A spin-1 Coulomb problem with Rashba coupling, in a Zeeman field

In effective atomic units, H = ½p² + 1.5(S_xp_y − S_yp_x) − ½S_z − 1/r, with spin-1 matrices S. Enclose E, the lowest level with J_z = L_z + S_z = 2 and even parity in z, in the 3D continuum.

Bounds, including intermediate ones, are rounded outwards (lower ones down, upper ones up). Gaps and percentages come from the printed numbers.

Without the attraction, H₀ has the lowest band ½p² − √((1.5p_y)² + (1.5p_x)² + 0.5²). At its minimum the spin makes an angle with the field whose cosine is 2/9, and the energy is E₀ = −1.5²/2 − 0.5²/4.5 = −85/72.

Absorbing the coupling into a matrix gauge field costs at most (2.25 + 2.25)/2, so the diamagnetic inequality gives E ≥ −0.5 − 2.25 − 0.5 = −3.25. Giving 0.125p² to the attraction puts its lowest level in this sector, n = 2, at −0.125/0.25. Then the band of H₀ − 0.125p² starts at −1.5²/1.5 − 0.75·0.5²/4.5 = −37/24. Together, E ≥ −2.0417. From above, the trial function r e^(−λr) with nℓ, m, spin = 2p, 1, +1 has ⟨H⟩ = 0.5λ² − 0.5λ − 0.5, and λ = 0.5 gives E ≤ −0.625.

To prove E ≥ ε, show that H − ε has no negative eigenvalue. For a share t of the kinetic energy, write H − ε = [t(p² + λ²)/2 − 1/r] + W. The bracket is diagonal in the Sturmians, which are Coulomb functions with the common exponent λ and ⟨1/r⟩ = 1. Its entries are tλn − 1, with n = radial nodes + ℓ + 1, so only the first few are negative. If W ≥ 0, then W ≥ WP(PWP)⁻¹PW for any projector P (Aronszajn), and with P on a few Sturmians that leaves a finite matrix. For one function φ, with w = ⟨s, Wφ⟩ on each Sturmian s, the determinant changes sign, so that one negative eigenvalue is lifted, if ⟨φ, Wφ⟩ + Σw²/(tλn − 1) < 0. Sturmians left out of a table have w = 0.

Take t = 0.2, λ = 2 and ε = −1.86. Then the band of H₀ − 0.1p² starts at −1.5²/1.6 − 0.8·0.5²/4.5 ≥ −1.45070. That is at least ε + tλ²/2 = −1.46, so W ≥ 0. For the single Sturmian φ with nℓ, m, spin = 2p, 1, +1,
  Wφ = [3.2/r − 0.14 + 1.5(S_xp_y − S_yp_x) − ½S_z]φ.
The table has each operator's element between s and φ at λ = 1. By scaling, w is their sum with the weights −0.14/2 = −0.07, 1.5 and −0.5/2 = −0.25, plus 3.2 for s = φ.
s (nℓ, m, spin) | overlap | S_xp_y − S_yp_x | S_z | w | tλn − 1 | w²/(tλn − 1)
2p, 1, +1 | 2 | 0 | 2 | 2.560 | −0.2 | −32.77
3p, 1, +1 | −1 | 0 | −1 | 0.3200 | 0.2 | 0.5120
3d, 2, 0 | 0 | −√2 | 0 | −2.121 | 0.2 | 22.49
The last column and ⟨φ, Wφ⟩ = 2.560 add up to −7.2 < 0. That lifts the bracket's only negative entry, so E ≥ −1.86.

Now P takes all Sturmians with n ≤ N. The upper bound is Rayleigh–Ritz's in the same shells, with its own λ, and both are checked in interval arithmetic.
N | functions | λ | t | lower | upper | gap/binding | seconds, given λ
2 | 1 | 1.9 | 0.21 | −1.85 | −0.62 | 3.0 | 0.009
3 | 3 | 1.9 | 0.18 | −1.76 | −1.13 | 1.5 | 0.009
4 | 7 | 1.9 | 0.155 | −1.666 | −1.46 | 0.51 | 0.01
6 | 19 | 1.9 | 0.138 | −1.606 | −1.566 | 0.098 | 0.01
8 | 37 | 1.9 | 0.134 | −1.5904 | −1.5837 | 0.016 | 0.02
11 | 75 | 1.9 | 0.133 | −1.58747 | −1.58706 | 0.0010 | 0.02
15 | 147 | 1.9 | 0.13 | −1.5872910 | −1.5872832 | 1.9e-5 | 0.03
21 | 300 | 1.9 | 0.13 | −1.587287314 | −1.587287298 | 3.9e-8 | 0.1
The binding energy obeys 0.406731742 ≤ E₀ − E ≤ 0.406731759, and relative gaps use its lower end. The earlier lower bounds fall short of the best upper one by 409% (diamagnetic inequality), 112% (shared kinetic energy) and 67% (one-function projection).

Perturbation theory from −1/8 adds −0.5 at first order, and −2.25 (ℓ = 2) at second order. Its total, −2.88, is below the best lower bound by 318% of the binding energy.

Keeping only the lowest angular momenta, at N = 15 and the same λ, with t searched afresh:
max ℓ | its weight in ψ at N = 21 (uncertified) | lower | upper
1 | 0.3212 | −1.85 | −0.62
2 | 0.3910 | −1.75 | −1.16
3 | 0.1908 | −1.652 | −1.516
4 | 0.0575 | −1.622 | −1.555
5 | 0.0252 | −1.600 | −1.576

The best Ritz function's moments (uncertified), with the first trial's in brackets, are ⟨1/r⟩ ≈ 0.570 (0.250), ⟨r⟩ ≈ 2.11 (5.00), ⟨S_xp_y − S_yp_x⟩ ≈ −1.56 (0) and ⟨S_z⟩ ≈ 0.269 (1.00).

Varying a factor on the coupling:
factor | E₀ | binding at least | at most
0.3 | −0.5 | 0.16421 | 0.16422
0.7 | −0.6646 | 0.34289 | 0.34290
1 | −85/72 | 0.40673 | 0.40674
1.4 | −2.233 | 0.48134 | 0.48135

The sector's lowest level of H + gS_z is concave in g, and its slope is the mean ⟨S_z⟩. So the chords between lower bounds at ±g and E ≤ −1.587287298 enclose that mean.
g | lower at g | lower at −g | mean ≥ | ≤
0.1 | −1.562463841 | −1.616297603 | 0.248 | 0.291
0.01 | −1.584615854 | −1.590000650 | 0.2671 | 0.2714
0.002 | −1.586749670 | −1.587826633 | 0.26881 | 0.26967